A contact force in a quadratic-plus-quartic potential

(a) A particle on the line has H = −d²/dx² − 2δ(x) + V with V = x⁴/4 + x²/4 (ħ²/2m = 1). Enclose its lowest energy E₀.
(b) As in (a), with V = x⁴ + x²/4.
(c) As in (a), with V = 2x⁴ + x²/4.

Bounds are rounded outwards (lower ones down, upper ones up). Gaps and percentages come from the rounded numbers as printed.

(a) The ground state is even, so work on x > 0. The energy is ∫(ψ′² + Vψ²) − ψ(0)². Completing the square with any W gives ∫((ψ′ + Wψ)² + Uψ²), with U = V + W′ − W², plus a boundary term. The boundary term is (W(0) − 1)ψ(0)², so W(0) = 1 gives E₀ ≥ inf U.

For W = 1, U = x⁴/4 + x²/4 − 1, and
  U + 1 = x⁴/4 + x²/4 ≥ 0
so E₀ ≥ −1.

With W = 1 + ax, inf U is largest near a = 0.156. For W = 1 + x/6, U = x⁴/4 + x²/4 + 1/6 − (x²/36 + x/3 + 1), and
  U + 14/15 = x⁴/4 + 2x²/9 − x/3 + 1/10 = (x − 1/2)²(x²/4 + x/4 + 2/5) + 7x²/720 + x/240 ≥ 0
so E₀ ≥ −14/15 > −0.934.

With W = 1 + ax + bx², inf U is largest near a = 0.162 and b = 0.234. For W = 1 + 4x/25 + x²/4, U = x⁴/4 + x²/4 + x/2 + 4/25 − (x⁴/16 + 2x³/25 + 657x²/1250 + 8x/25 + 1), and
  U + 21/25 = 3x⁴/16 − 2x³/25 − 689x²/2500 + 9x/50 = (3/16)x²(x − 4/5)² + (11/50)x(x − 9/10)² + x²/2500 + 9x/5000 ≥ 0
so E₀ ≥ −21/25 = −0.84.

Upper bound. In this form of the energy a trial state needs no condition at 0. Take ψ = (1 + x)φ with φ = e^(−2x), so that ψ′/φ = −2x − 1. Averaging over the normalized φ², ⟨xⁿ⁺¹⟩/⟨xⁿ⟩ = (n + 1)/4, so ⟨x⟩ = 1/4, ⟨x²⟩ = 1/8, ⟨x³⟩ = 3/32, ⟨x⁴⟩ = 3/32, ⟨x⁵⟩ = 15/128 and ⟨x⁶⟩ = 45/256. Then
  norm = ⟨x² + 2x + 1⟩ = 1/8 + 1/2 + 1 = 13/8
  kinetic = ⟨4x² + 4x + 1⟩ = 1/2 + 1 + 1 = 5/2
  potential = ⟨x⁶/4 + x⁵/2 + x⁴/2 + x³/2 + x²/4⟩ = 45/1024 + 15/256 + 3/64 + 3/64 + 1/32 = 233/1024
Also ψ(0)²/∫φ² = 4, so E₀ ≤ (5/2 + 233/1024 − 4)/(13/8) = −1303/1664 < −0.783.

So −0.840 ≤ E₀ ≤ −0.783, a gap of 30% of the height above the sum of min V and the bare contact level (0.189). Numerically (uncertified) E₀ ≈ −0.8109. On the same scale the lower bounds −1.000, −0.934 and −0.840 miss it by 100%, 65% and 15%, and the upper by 15%.

(b) The boundary term is (W(0) − 1)ψ(0)², so W(0) = 1 gives E₀ ≥ inf U.

For W = 1, U = x⁴ + x²/4 − 1, and
  U + 1 = x⁴ + x²/4 ≥ 0
so E₀ ≥ −1.

With W = 1 + ax, inf U is largest near a = 0.261. For W = 1 + x/4, U = x⁴ + x²/4 + 1/4 − (x²/16 + x/2 + 1), and
  U + 9/10 = x⁴ + 3x²/16 − x/2 + 3/20 = x(x − 1/2)²(x + 1) + (15/16)(x − 2/5)² ≥ 0
so E₀ ≥ −9/10 = −0.9.

With W = 1 + ax + bx², inf U is largest near a = 0.273 and b = 0.476. For W = 1 + 11x/40 + x²/2, U = x⁴ + x²/4 + x + 11/40 − (x⁴/4 + 11x³/40 + 1721x²/1600 + 11x/20 + 1), and
  U + 1883/2560 = (x − 3/4)²(3x²/4 + 17x/20 + 3/160) + 7x²/800 ≥ 0
so E₀ ≥ −1883/2560 > −0.736.

Upper bound. Take ψ = (1 + 2x)φ with φ = e^(−5x/2), so that ψ′/φ = −5x − 1/2. Averaging over the normalized φ², ⟨xⁿ⁺¹⟩/⟨xⁿ⟩ = (n + 1)/5, so ⟨x⟩ = 1/5, ⟨x²⟩ = 2/25, ⟨x³⟩ = 6/125, ⟨x⁴⟩ = 24/625, ⟨x⁵⟩ = 24/625 and ⟨x⁶⟩ = 144/3125. Then
  norm = ⟨4x² + 4x + 1⟩ = 8/25 + 4/5 + 1 = 53/25
  kinetic = ⟨25x² + 5x + 1/4⟩ = 2 + 1 + 1/4 = 13/4
  potential = ⟨4x⁶ + 4x⁵ + 2x⁴ + x³ + x²/4⟩ = 576/3125 + 96/625 + 48/625 + 6/125 + 1/50 = 3017/6250
Also ψ(0)²/∫φ² = 5, so E₀ ≤ (13/4 + 3017/6250 − 5)/(53/25) < −0.597.

So −0.736 ≤ E₀ ≤ −0.597, a gap of 42% of the height above the sum of min V and the bare contact level (0.333). Numerically (uncertified) E₀ ≈ −0.6668. On the same scale the lower bounds −1.000, −0.900 and −0.736 miss it by 100%, 70% and 21%, and the upper by 21%.

(c) The boundary term is (W(0) − 1)ψ(0)², so W(0) = 1 gives E₀ ≥ inf U.

For W = 1, U = 2x⁴ + x²/4 − 1, and
  U + 1 = 2x⁴ + x²/4 ≥ 0
so E₀ ≥ −1.

With W = 1 + ax, inf U is largest near a = 0.370. For W = 1 + x/2, U = 2x⁴ + x²/4 + 1/2 − (x²/4 + x + 1), and
  U + 7/8 = 2x⁴ − x + 3/8 = (x − 1/2)²(2x² + 2x + 3/2) ≥ 0
so E₀ ≥ −7/8 = −0.875.

With W = 1 + ax + bx², inf U is largest near a = 0.376 and b = 0.688. For W = 1 + 3x/8 + 5x²/8, U = 2x⁴ + x²/4 + 5x/4 + 3/8 − (25x⁴/64 + 15x³/32 + 89x²/64 + 3x/4 + 1), and
  U + 19/30 = (x − 3/5)²(103x²/64 + 117x/80 + 5/216) + 8x²/675 + 23x/18000 ≥ 0
so E₀ ≥ −19/30 > −0.634.

Upper bound. Take ψ = (1 + 3x/2)φ with φ = e^(−5x/2), so that ψ′/φ = −15x/4 − 1. Averaging over the normalized φ², ⟨xⁿ⁺¹⟩/⟨xⁿ⟩ = (n + 1)/5, so ⟨x⟩ = 1/5, ⟨x²⟩ = 2/25, ⟨x³⟩ = 6/125, ⟨x⁴⟩ = 24/625, ⟨x⁵⟩ = 24/625 and ⟨x⁶⟩ = 144/3125. Then
  norm = ⟨9x²/4 + 3x + 1⟩ = 9/50 + 3/5 + 1 = 89/50
  kinetic = ⟨225x²/16 + 15x/2 + 1⟩ = 9/8 + 3/2 + 1 = 29/8
  potential = ⟨9x⁶/2 + 6x⁵ + 41x⁴/16 + 3x³/4 + x²/4⟩ = 648/3125 + 144/625 + 123/1250 + 9/250 + 1/50 = 3701/6250
Also ψ(0)²/∫φ² = 5, so E₀ ≤ (29/8 + 3701/6250 − 5)/(89/50) < −0.439.

So −0.634 ≤ E₀ ≤ −0.439, a gap of 42% of the height above the sum of min V and the bare contact level (0.459). Numerically (uncertified) E₀ ≈ −0.5412. On the same scale the lower bounds −1.000, −0.875 and −0.634 miss it by 100%, 73% and 20%, and the upper by 22%.